A bulk donor with Weyl spin–orbit coupling, in a Zeeman field

In effective atomic units, H = ½p² + 0.2σ·p − ½σ_z − 1/r, with Pauli matrices σ. Enclose E, the second level with J_z = L_z + σ_z/2 = 1/2, in the 3D continuum.

Bounds are rounded outwards (lower ones down, upper ones up). Gaps and percentages come from the printed numbers.

Without the attraction, H₀ has the lowest band ½p² − √((0.2p_x)² + (0.2p_y)² + (0.2p_z − 0.5)²). At its minimum the spin lies along the field, and the energy is E₀ = −0.2²/2 − 0.5 = −0.52.

Giving 0.355p² to the attraction puts its second level in this sector, n = 2, at −0.125/0.71. Then the band of H₀ − 0.355p² starts at −0.2²/0.58 − 0.5 = −33/58. Together, E ≥ −0.7451.

To prove E ≥ ε, show that H − ε has at most one negative eigenvalue. For a share t of the kinetic energy, write H − ε = [t(p² + λ²)/2 − 1/r] + W. The bracket is diagonal in the Sturmians, which are Coulomb functions with the common exponent λ and ⟨1/r⟩ = 1, here times i^ℓ. Its entries are tλn − 1, with n = radial nodes + ℓ + 1, so only the first few are negative. If W ≥ 0, then W ≥ WP(PWP)⁻¹PW for any projector P (Aronszajn), and with P on a few Sturmians that leaves a finite matrix.

Now P takes all Sturmians with n ≤ N. The upper bound is Rayleigh–Ritz's in the same shells, with its own λ, and both are checked in interval arithmetic.
N | functions | λ | t | lower | upper | gap/binding | seconds, given λ
2 | 4 | 0.6 | 0.69 | −0.691 | −0.625 | 0.51 | 0.009
3 | 9 | 0.6 | 0.6 | −0.6591 | −0.6458 | 0.10 | 0.009
5 | 25 | 0.6 | 0.57 | −0.65000 | −0.649840 | 0.0012 | 0.01
7 | 49 | 0.6 | 0.57 | −0.6498976 | −0.64989365 | 3.0e-5 | 0.01
10 | 100 | 0.8 | 0.36 | −0.649894656 | −0.649894643 | 1.0e-7 | 0.02
The binding energy obeys 0.129894643 ≤ E₀ − E ≤ 0.129894656, and relative gaps use its lower end. The earlier lower bound falls short of the best upper one by 73% (shared kinetic energy).

Keeping only the lowest angular momenta, at N = 7 and the same λ, with t searched afresh:
max ℓ | its weight in ψ at N = 10 (uncertified) | lower | upper
0 | 0.47421 | −0.78 | −0.624
1 | 0.42801 | −0.675 | −0.6475
2 | 0.08828 | −0.6540 | −0.64944
3 | 0.00886 | −0.65005 | −0.649810
4 | 6.1e-4 | −0.6499046 | −0.6498878

The best Ritz function's moments (uncertified) are ⟨1/r⟩ ≈ 0.258, ⟨r⟩ ≈ 5.75, ⟨σ·p⟩ ≈ −0.249 and ⟨σ_z⟩ ≈ 0.992.

Other levels, bounded the same way:
sector | level | lower | upper | level − E ≥ | ≤
J_z = −1/2 | 1 | −0.65651 | −0.65650 | −0.00662 | −0.00660
J_z = 3/2 | 1 | −0.65190 | −0.65188 | −0.00201 | −0.00198
J_z = −3/2 | 1 | −0.57958 | −0.57957 | 0.07031 | 0.07033
J_z = 1/2 | 1 | −1.03407 | −1.03406 | −0.38418 | −0.38416

Varying the Zeeman field:
Zeeman field | E₀ | binding at least | at most
0 | −0.02 | 0.17151 | 0.17153
0.25 | −0.27 | 0.13334 | 0.13335
0.5 | −0.52 | 0.12989 | 0.12990
1 | −1.02 | 0.12774 | 0.12775
2 | −2.02 | 0.12648 | 0.12649